Shifting the density of three strictly correlated dipoles on 9 sites of a triangular lattice

A finite lattice model has three dipoles, at most one per site. Along two unit vectors at 60°, the sites are A (1,0), B (2,0), C (3,0), D (4,0), E (0,1), F (1,1), G (2,1), H (0,2), J (2,2):

   A B C D
  E F G
   H   J

The dipolar pair energy 216/r³ is rounded to w = 216, 42, 27, 12, 8, 5, 5 at squared distances r² = 1, 3, 4, 7, 9, 12, 13. For 0 ≤ x ≤ 0.7 the mean occupations are ρ = A 0.5, B 0.1, C 0.3, D 0.7 − x, E 0.4, F x, G 0.4, H 0.1, J 0.5. A plan is a mixture of configurations (lists of occupied sites) with these means, and V(x) is the least mean repulsion of any plan.

The pair energies are
    B   C   D   E   F   G   H   J
A 216  27   8 216 216  42  42  12
B     216  27  42 216 216  27  27
C         216  12  42 216  12  42
D               5  12  42   5  27
E                 216  27 216  12
F                     216 216  42
G                          42 216
H                              27

Lower bounds. For a potential u on the sites, let c be the least of repulsion minus summed u over the 84 configurations. Averaging over a plan gives V(x) ≥ c + Σ u_i ρ_i(x), a line of slope u_F − u_D. Each u below is optimal at the stated x, and a configuration that attains c is in brackets.
1. At x = 0, u = (40, 52, 34, 0, 22, 74, 67, 22, 22) has c = 81 − 96 = −15 (ACH) and Σuρ = 84.2 + 74x, so V ≥ 69.2 + 74x.
2. At x = 0.7, u = (211, 211, 67, 0, 196, 385, 256, 37, 52) has c = 285 − 663 = −378 (ACF) and Σuρ = 357.2 + 385x, so V ≥ −20.8 + 385x.
3. Lines 1 and 2 cross at x ≈ 0.29, where u = (189, 63, 45, 0, 171, 234, 90, 34, 34) has c = 81 − 268 = −187 (ACH) and Σuρ = 239.1 + 234x, so V ≥ 52.1 + 234x.
4. Lines 1 and 3 cross at x ≈ 0.11, where u = (189, 52, 34, 0, 171, 223, 79, 34, 34) has c = 81 − 257 = −176 (ACH) and Σuρ = 230.3 + 223x, so V ≥ 54.3 + 223x.
5. Lines 2 and 3 cross at x ≈ 0.48, where u = (211, 82, 67, 0, 196, 256, 127, 37, 52) has c = 285 − 534 = −249 (ACF) and Σuρ = 292.7 + 256x, so V ≥ 43.7 + 256x.
6. Lines 3 and 5 cross at x ≈ 0.38, where u = (193, 67, 49, 0, 175, 238, 94, 34, 34) has c = 285 − 480 = −195 (ACF) and Σuρ = 245.9 + 238x, so V ≥ 50.9 + 238x.

Upper bounds. At both ends, and wherever the highest line changes, a plan attains it:
x = 0: 0.4 DEG + 0.3 ACJ + 0.2 ADJ + 0.1 BDH costs 0.4·74 + 0.3·81 + 0.2·47 + 0.1·59 = 69.2.
Lines 1 and 4, x = 14.9/149 = 0.1: 0.3 DEG + 0.2 ACJ + 0.1 ACH + 0.1 ADG + 0.1 ADJ + 0.1 BEJ + 0.1 DFJ costs 0.3·74 + 0.2·81 + 0.1·81 + 0.1·92 + 0.1·47 + 0.1·81 + 0.1·81 = 76.6.
Lines 4 and 3, x = 2.2/11 = 0.2: 0.3 ACJ + 0.3 DEG + 0.1 ADF + 0.1 AGH + 0.1 BEJ + 0.1 DFJ costs 0.3·81 + 0.3·74 + 0.1·236 + 0.1·126 + 0.1·81 + 0.1·81 = 98.9.
Lines 3 and 6, x = 1.2/4 = 0.3: 0.3 DEG + 0.2 ACJ + 0.1 ADF + 0.1 AFJ + 0.1 AGH + 0.1 BEJ + 0.1 CFJ costs 0.3·74 + 0.2·81 + 0.1·236 + 0.1·270 + 0.1·126 + 0.1·81 + 0.1·126 = 122.3.
Lines 6 and 5, x = 7.2/18 = 0.4: 0.3 DEG + 0.2 AFJ + 0.1 ACF + 0.1 ACJ + 0.1 AGH + 0.1 BEJ + 0.1 CFJ costs 0.3·74 + 0.2·270 + 0.1·285 + 0.1·81 + 0.1·126 + 0.1·81 + 0.1·126 = 146.1.
Lines 5 and 2, x = 64.5/129 = 0.5: 0.2 AFJ + 0.2 CFJ + 0.2 DEG + 0.1 ACF + 0.1 AEG + 0.1 AGH + 0.1 BEJ costs 0.2·270 + 0.2·126 + 0.2·74 + 0.1·285 + 0.1·285 + 0.1·126 + 0.1·81 = 171.7.
x = 0.7: 0.2 AFJ + 0.2 CFJ + 0.1 AEG + 0.1 AFG + 0.1 AGH + 0.1 BEJ + 0.1 CEF + 0.1 EFG costs 0.2·270 + 0.2·126 + 0.1·285 + 0.1·474 + 0.1·126 + 0.1·81 + 0.1·270 + 0.1·459 = 248.7.
Mixing neighbouring plans attains it in between, so V is exact throughout. Its greatest sag below its end-to-end chord is 25.71, and relative to that the largest gap was 114% with 2 lines, 8.6% with 3 or 4 and 1.3% with 5.

At a kink two potentials are optimal, so their difference stops a combination of counts n from fluctuating:
x | slope | in every optimal plan
0.1 | 74 → 223 | 149n(AEF) + 12n(GHJ) = 161
0.2 | 223 → 234 | n(BCFG) = 1
0.3 | 234 → 238 | n(DHJ) = 1
0.4 | 238 → 256 | 5n(G) + n(E) − n(B) − 5n(H) − 6n(D) = 0
0.5 | 256 → 385 | n(BFG) = 1
For any bias b between 74 and 223, V(x) − bx is least at x = 0.1.